Forces and potentials from energy bounds for ¹Σg⁺, ³Σu⁺ and ¹Σu⁺ in Li₂H₂⁶⁺ (line with spacings R, 2R/3 and R, R = 1.25 bohr)

Two electrons move in the continuum around fixed nuclei: H(1), Li(1), Li(2) and H(2) lie on a line in that order, with spacings R, 2R/3 and R, where R = 1.25. In atomic units Ĥ = h₁ + h₂ + 1/r₁₂, with h = −∇²/2 − 1/r_H(1) − 3/r_Li(1) − 3/r_Li(2) − 1/r_H(2). Energies omit the nuclear repulsion, 9/0.8333 + 2·3/1.25 + 2·3/2.0833 + 1/3.3333 ≈ 18.780. The point group is D∞h, of whose rotations about the z axis only multiples of 45° are used to sort the states. In each of the sectors ¹Σg⁺ (totally symmetric), ³Σu⁺ (transforming like z) and ¹Σu⁺, the levels are E₀ ≤ E₁ ≤ …, with each multiplet counted once. What does an enclosure of E₀ prove about the exact state?

Bounds are rounded outwards (lower ones and ρ down, upper ones up), and the factor 2λ + 2c − s is rounded up. Relative widths come from the printed numbers.

Certified lower bounds on the levels of h include −10.191 (1σg), −7.574 (1σu), −4.439 (2σg), −3.848 (2σu) and −2.253 (3σu). Their sums bound the levels of Ĥ, as the repulsion is positive. Bazley's projection, 1/r₁₂ ≥ (Q r₁₂ Q)⁻¹ with Q spanned by the pairs of 43 orbitals, restores part of it:

sector | some low configurations without repulsion | Bazley's E₀ ≥ | Bazley's E₁ ≥
¹Σg⁺ | (1σg)² −20.382, (1σu)² −15.148, 1σg 2σg −14.630 | −18.816 | −13.885
³Σu⁺ | 1σg 1σu −17.765, 1σg 2σu −14.039, 1σg 3σu −12.444 | −16.733 | −13.394
¹Σu⁺ | 1σg 1σu −17.765, 1σg 2σu −14.039, 1σg 3σu −12.444 | −16.030 | −13.320

A normalized ψ of K correlated Gaussians has λ = ⟨Ĥ⟩ and r = (Ĥ − λ)ψ. Even with half its kinetic energy, h is certified to stay above −15.4. So with T the electrons' kinetic energy and any s > 0, Ĥ + c ≥ (T + s)/2 for c = 30.8 + s/2. Given ρ ≤ E₁ and μ ≥ ⟨r|(Ĥ + c)⁻¹|r⟩, the weighted Temple inequality bounds λ − E₀ by ε = μ(ρ + c)/(ρ − λ). Where Bazley's bound on E₀ is closer, ε is the distance to that. The part χ of ψ orthogonal to the exact state lies above ρ and has ⟨χ|Ĥ − E₀|χ⟩ ≤ ε, so ‖χ‖² ≤ b = ε/(ρ − λ) and ⟨χ|T|χ⟩ ≤ τ = 2ε + (2λ + 2c − s)b. By hydrogen's inequality ⟨χ|1/r|χ⟩ ≤ ‖χ‖‖∇χ‖, its 1/r₁₂ is at most √(bτ), and its Σ1/r over both electrons twice that. For an operator A ≥ 0, √⟨A⟩ obeys the triangle inequality, so the exact mean lies between the two values (√⟨ψ|A|ψ⟩ ± √⟨χ|A|χ⟩)², once the larger is divided by 1 − b. Each step is rounded outwards, with μ covering the rounding of λ, and each ± has one more unit in its last digit for the rounding of the root before it.

¹Σg⁺ has ρ = −13.885, s = 5 and c = 33.3. Some smaller bases give:

K | λ | μ | ε | b | τ | √(T in ψ) ± √τ | exact T
32 | −18.72367 | 0.00101 | 0.00406 | 0.000840 | 0.0285 | 2.962 ± 0.170 | [7.7, 9.9]
64 | −18.724023 | 8.57×10⁻⁵ | 0.000344 | 7.11×10⁻⁵ | 0.00241 | 2.9619 ± 0.0492 | [8.48, 9.07]
128 | −18.7240517 | 6.08×10⁻⁶ | 0.0000244 | 5.05×10⁻⁶ | 0.000171 | 2.9619 ± 0.0132 | [8.69, 8.86]

At K = 256 (58 s), λ = −18.72405360 and μ = 7.15×10⁻⁷. Rounding up, ε = 0.00000287, b = 0.00000287/4.83905360 = 5.94×10⁻⁷, τ = 2·0.00000287 + 24.16·5.94×10⁻⁷ = 2.01×10⁻⁵ and √(bτ) = 3.46×10⁻⁶.

A | mean in ψ | its root ± √(bound in χ) | exact mean | relative width
T | 8.772924 | 2.96191 ± 0.00450 | [8.746, 8.800] | 0.62%
1/r₁₂ | 1.545545 | 1.24320 ± 0.00188 | [1.5408, 1.5503] | 0.61%
Σ1/r_H(1) | 1.249270 | 1.11771 ± 0.00265 | [1.243, 1.256] | 1.0%
Σ1/r_Li(1) | 4.423997 | 2.10333 ± 0.00265 | [4.412, 4.436] | 0.54%

³Σu⁺ has ρ = −13.394, s = 5 and c = 33.3. Some smaller bases give:

K | λ | μ | ε | b | τ | √(T in ψ) ± √τ | exact T
32 | −16.70856 | 0.00111 | 0.00667 | 0.00202 | 0.0703 | 3.310 ± 0.267 | [9.2, 12.9]
64 | −16.708954 | 9.45×10⁻⁵ | 0.000568 | 0.000172 | 0.00599 | 3.3103 ± 0.0775 | [10.4, 11.5]
128 | −16.7089867 | 7.39×10⁻⁶ | 0.0000444 | 1.34×10⁻⁵ | 0.000467 | 3.3103 ± 0.0218 | [10.81, 11.11]

At K = 256 (50 s), λ = −16.70898889 and μ = 1.28×10⁻⁶. Rounding up, ε = 0.00000769, b = 0.00000769/3.31498889 = 2.32×10⁻⁶, τ = 2·0.00000769 + 28.19·2.32×10⁻⁶ = 8.08×10⁻⁵ and √(bτ) = 1.37×10⁻⁵.

A | mean in ψ | its root ± √(bound in χ) | exact mean | relative width
T | 10.958188 | 3.31032 ± 0.00900 | [10.89, 11.02] | 1.2%
1/r₁₂ | 1.024968 | 1.01241 ± 0.00372 | [1.017, 1.033] | 1.6%
Σ1/r_H(1) | 1.307588 | 1.14350 ± 0.00525 | [1.295, 1.320] | 1.9%
Σ1/r_Li(1) | 4.346162 | 2.08475 ± 0.00525 | [4.324, 4.369] | 1.0%

¹Σu⁺ has ρ = −13.32, s = 5 and c = 33.3. Some smaller bases give:

K | λ | μ | ε | b | τ | √(T in ψ) ± √τ | exact T
32 | −15.8783 | 0.00211 | 0.0165 | 0.00645 | 0.226 | 3.110 ± 0.477 | [6.9, 13.0]
64 | −15.87908 | 0.000219 | 0.00171 | 0.000669 | 0.0234 | 3.110 ± 0.154 | [8.7, 10.7]
128 | −15.879161 | 1.53×10⁻⁵ | 0.000120 | 4.69×10⁻⁵ | 0.00164 | 3.1098 ± 0.0406 | [9.41, 9.93]

At K = 256 (50 s), λ = −15.8791663 and μ = 2.50×10⁻⁶. Rounding up, ε = 0.0000196, b = 0.0000196/2.5591663 = 7.66×10⁻⁶, τ = 2·0.0000196 + 29.85·7.66×10⁻⁶ = 0.000268 and √(bτ) = 4.54×10⁻⁵.

A | mean in ψ | its root ± √(bound in χ) | exact mean | relative width
T | 9.67076 | 3.1098 ± 0.0165 | [9.56, 9.78] | 2.3%
1/r₁₂ | 1.718111 | 1.31077 ± 0.00675 | [1.700, 1.736] | 2.1%
Σ1/r_H(1) | 1.317956 | 1.14802 ± 0.00954 | [1.296, 1.340] | 3.3%
Σ1/r_Li(1) | 4.105354 | 2.02617 ± 0.00954 | [4.066, 4.145] | 1.9%

The total energy E is E₀ ∈ [λ − ε, λ] plus the centres' own 18.78. The virial theorem gives the force on a uniform stretch, −R dE/dR = E + ⟨T⟩:

state | E | E + ⟨T⟩ | dE/dR | the frame tends to
¹Σg⁺ | [0.0559, 0.0560] | [8.8019, 8.8560] | [−7.085, −7.041] | expand
³Σu⁺ | [2.0710, 2.0711] | [12.9610, 13.0911] | [−10.48, −10.36] | expand
¹Σu⁺ | [2.9008, 2.9009] | [12.4608, 12.6809] | [−10.15, −9.96] | expand

The exact means are ordered (with overlapping ones in braces) as follows.
T: ¹Σg⁺ < ¹Σu⁺ < ³Σu⁺
1/r₁₂: ³Σu⁺ < ¹Σg⁺ < ¹Σu⁺
Σ1/r_H(1): ¹Σg⁺ < {³Σu⁺, ¹Σu⁺}
Σ1/r_Li(1): ¹Σu⁺ < ³Σu⁺ < ¹Σg⁺